Free energy of the three-state Potts antiferromagnet on the honeycomb lattice with second neighbours

The infinite honeycomb lattice with second neighbours has sites A and B in each cell (x,y). With a bare letter meaning cell 0, the bonds of type 1 are the translates of A–B, A–B(−1,0) and A–B(0,−1); those of type 2 are the translates of A–A(1,0), A–A(0,1), A–A(1,−1), B–B(1,0), B–B(0,1) and B–B(1,−1). Each site has one of the colours a, b, c, and δᵢⱼ is 1 for equal colours and 0 otherwise. The Boltzmann weight has a factor (3/4)^δᵢⱼ for each bond of type 1 and (7/8)^δᵢⱼ for each bond of type 2. Z sums these weights on a box of N sites with free boundaries. Bound p = lim (ln Z)/N, which is −βf per site.

Bounds are rounded outwards (lower ones down, upper ones up). Gaps and percentages come from the printed numbers.

The best product state found is uniform. By Gibbs–Bogoliubov, p is at least any state's entropy plus its mean log weight, here ln 3 + (1/2) ln(3/4) + ln(7/8), so p ≥ 0.8212.

Order the sites by y, then x, then letter, and write the weight as a product of one factor W per site, which depends on that site and on a few earlier ones, its shield. Summing over the last site turns its W into a number R(shield), and so on backwards, so each site multiplies Z by between min R and max R. Moving a positive factor from some sites in one W to their translates in another leaves p unchanged, and can make R more even. Each site is numbered 0, and its shield 1, 2, … is the first k of its list, but always includes those before the semicolon, with which it interacts.
A: B(−1,0), A(−1,0), A(1,−1), B(0,−1), A(0,−1); B(1,−1), A(2,−1), B(2,−1), B(−2,0)
B: A, B(−1,0), B(1,−1), B(0,−1); A(2,−1), A(1,−1), B(2,−1), A(3,−1), A(−1,0)
Shield states are listed up to permuting the colours.

With nothing moved, only the sites that interact with site 0 matter.
A: W = (3/4)^(δ₀₁ + δ₀₄) · (7/8)^(δ₀₂ + δ₀₃ + δ₀₅). The 41 sums run from R(abbcb) = 2×0.750 + 0.670 = 2.170 to R(aaaaa) = 0.377 + 2 = 2.377.
B: W = (3/4)^δ₀₁ · (7/8)^(δ₀₂ + δ₀₃ + δ₀₄), so R(aaaa) = 0.502 + 2 = 2.502, R(aaab) = R(aaba) = R(abaa) = 0.574 + 0.875 + 1 = 2.449, R(aabb) = R(abab) = R(abba) = 0.656 + 0.766 + 1 = 2.422, R(aabc) = R(abac) = R(abca) = 0.656 + 2×0.875 = 2.406, R(abbb) = 0.750 + 0.670 + 1 = 2.420, R(abbc) = R(abcb) = R(abcc) = 0.750 + 0.766 + 0.875 = 2.391.
Hence, rounding outwards, 2.169 × 2.390 ≤ e^(2p) ≤ 2.377 × 2.503, and 0.822 ≤ p ≤ 0.892.

At k = 4, move factors from 3,4 of A to 0,1 of A; 1,2 of A to 0,1 of B; 1,4 of A to 0,3 of B; 1,2 of B to 0,1 of A and 1,4 of B to 0,4 of A.
A: W = (3/4)^(δ₀₁ + δ₀₄) · (7/8)^(δ₀₂ + δ₀₃ + δ₀₅) · (58/57)^(δ₀₁ − δ₃₄) · (83/84)^δ₁₂ · (30/31)^δ₁₄ · (61/60)^(δ₀₁ + δ₀₄). The 41 sums run from R(abaac) = 0.4923 + 2×0.8322 ≈ 2.157 to R(ababb) = 0.679 + 0.584 + 1 = 2.263.
B: W = (3/4)^δ₀₁ · (7/8)^(δ₀₂ + δ₀₃ + δ₀₄) · (84/83)^δ₀₁ · (31/30)^δ₀₃ · (60/61)^(δ₁₂ + δ₁₄), so R(aaaa) = 2.443, R(aaab) = R(abaa) = 2.435, R(aaba) = 2.404, R(aabb) = R(abba) = 2.415, R(aabc) = R(abca) = 0.653 + 0.889 + 0.861 = 2.403, R(abab) = 0.686 + 0.766 + 1 = 2.452, R(abac) = 2.436, R(abbb) = 2.451, R(abbc) = R(abcc) = 2.425, R(abcb) = 2.429.
Hence, rounding outwards, 2.156 × 2.403 ≤ e^(2p) ≤ 2.263 × 2.452, and 0.822 ≤ p ≤ 0.857.

Next, arbitrary moved factors are optimized for each side separately, the lower one by a local search. The upper bound is then the Markov entropy decomposition, which replaces the entropy per site by that of a site given its shield. Gaps are relative to Δ = p − 0.8212, the gain over uniformly random states, which is 0.0171 at the midpoint of the best bounds.
k | shield states | p ≥ | p ≤ | gap/Δ | time
4 | 55 | 0.829 | 0.848 | 111% | 0.09 s
5 | 82 | 0.831 | 0.848 | 99.4% | 0.1 s
6 | 244 | 0.8367 | 0.8407 | 23% | 0.2 s
7 | 730 | 0.8376 | 0.8389 | 7.6% | 0.3 s
8 | 2,188 | 0.83775 | 0.83860 | 5.0% | 2 s
9 | 6,562 | 0.83818 | 0.83835 | 0.99% | 21 s

Adding B(−2,0) for A and A(−1,0) for B at k = 9 divides the gap by 5.0, while adding A(2,−1) for B at k = 5 removes 11% of it. The Bethe approximation, 0.8404, lies 12% of Δ above the best upper bound. At k = 6, the upper bound is 0.892 with nothing moved, no better with one-site factors, 0.8414 with pairs and 0.8407 with triples, as with all factors.

The local distribution that attains the k = 9 upper bound has, uncertified, ⟨δᵢⱼ⟩ = 0.281 on type 1 and ⟨δᵢⱼ⟩ = 0.310 on type 2, against 0.333 and 0.333 in the product state. With the weight (7/8)^(δᵢⱼ) changed to w^(δᵢⱼ), w = 175/204 gives p ≤ 0.82007 and w = 357/400 gives p ≤ 0.85687. As p is convex in ln w, with slope 3⟨δᵢⱼ⟩ on type 2, chords to p ≥ 0.83818 prove 0.3048 ≤ ⟨δᵢⱼ⟩ ≤ 0.3147, averaged over bonds of type 2.